Bottom of the lowest band, from local energies, in a body-centred cubic lattice with space group I4̄3d

A particle in the infinite continuum has H = −∇² + V, where

V = C₁
C₁ = cos 2x sin y cos z + cyclic

Lengths are in units of a/2π and energies of (2πħ/a)²/2m, for a cube of side a. Reciprocal vectors G = (h, j, l) have integer entries with h + j + l even, and |G|² = h² + j² + l². Bound the least energy E₀, which is measured from V's mean. “+ cyclic” adds the two images, under x → y → z → x, of all the terms before it in its sum.

Bounds and percentage ranges are rounded outwards (lower limits down, upper ones up). Percentages come from the printed numbers.

Term by term V ≥ −(1×3) = −3, and subdividing the cell proves V ≥ v = −1.42. To improve on E₀ ≥ −1.42, write H = (∇ + ∇S)†·(∇ + ∇S) + ε, with S real and periodic. Here ε = V + ∇²S − |∇S|² is the local energy of exp(−S). The first term is nonnegative and annihilates exp(−S), so min ε ≤ E₀ ≤ max ε (Barta).

Build S from C₁. Each symmetrized wave C below has −∇²C = tC, so its coefficient in ∇Cᵢ·∇Cⱼ is that in CᵢCⱼ times (tᵢ + tⱼ − t)/2.

wave | t | size at most
C₁ | 6 | 3
C₂ = sin 2x cos y sin z + cyclic | 6 | 3
C₃ = cos(2x + 2y) + cos(2x − 2y) + cyclic | 8 | 6
C₄ = sin 3x sin 2y cos z − cos 3x sin y sin 2z + cyclic | 14 | 6
C₅ = cos 4x + cos 4y + cos 4z | 16 | 3
C₆ = cos 4x cos 2y − cos 4x cos 2z + cyclic | 20 | 6
C₇ = cos 3x sin 3y sin 2z + cyclic | 22 | 3
C₈ = cos 4x cos 2y cos 2z + cyclic | 24 | 3

C₁² = 3/8 − (1/4) C₂ − (1/16) C₃ + (1/4) C₄ + (1/8) C₅ − (1/8) C₆ + (1/4) C₇ − (1/8) C₈, so |∇C₁|² = 9/4 − (3/4) C₂ − (1/8) C₃ − (1/4) C₄ − (1/4) C₅ + (1/2) C₆ − (5/4) C₇ + (3/4) C₈

For S = s₁C₁, ε has mean −2.25 s₁², and its terms include C₁ times 1 − 6 s₁.

The coefficient 1/6 would make ∇²S cancel V. Tuned for a term-by-term estimate, S = 0.17 C₁ gives
ε = −0.065025 − 0.02 C₁ + 0.021675 C₂ + 0.0036125 C₃ + 0.007225 C₄ + 0.007225 C₅ − 0.01445 C₆ + 0.036125 C₇ − 0.021675 C₈.
The waves add up to at most 0.47183 in size, so E₀ ≥ −0.5369.

Tuned for the true minimum, S = 0.16 C₁ gives
ε = −0.0576 + 0.04 C₁ + 0.0192 C₂ + 0.0032 C₃ + 0.0064 C₄ + 0.0064 C₅ − 0.0128 C₆ + 0.032 C₇ − 0.0192 C₈.
Subdivision proves −0.1578 ≤ ε ≤ 0.057 everywhere.

Since min ε is concave in S, it can be maximized numerically, and then proved by subdivision. The listed waves join S in order of their terms' sizes in the last ε above. The shortfall is measured from the upper end of −0.06221 ≤ E₀ ≤ −0.06220, which Ritz's method and a Schur complement give in 630 fully symmetric functions (the ground state is positive, so it has that symmetry).

waves in S | rounded coefficient of C₁ | E₀ ≥ | relative shortfall | time
C₁ | 0.16 | −0.1575 | 153% | 0.4 s
+ C₆, C₇ | 0.17 | −0.1009 | 62% | 0.6 s
+ C₂, C₄, C₈ | 0.17 | −0.0833 | 34% | 0.7 s
+ C₃, C₅ | 0.17 | −0.0668 | 7.4% | 0.8 s

Add one wave to C₁ and optimize again, for six of the seven others. C₂ with a rounded coefficient of 0.0063 gives E₀ ≥ −0.1369 (removing 22% of the shortfall), C₃ with 0.0013 gives −0.1439 (14%), C₄ with −0.0032 gives −0.1489 (9.0%), C₆ with −0.00095 gives −0.1311 (28%), C₇ with 0.0021 gives −0.1346 (24%) and C₈ with −0.0015 gives −0.1401 (18%).

Second-order perturbation theory gives −1²×(3/8)/6 ≈ −0.06250, which is provably too low, by 0.46% to 0.49% of |E₀|.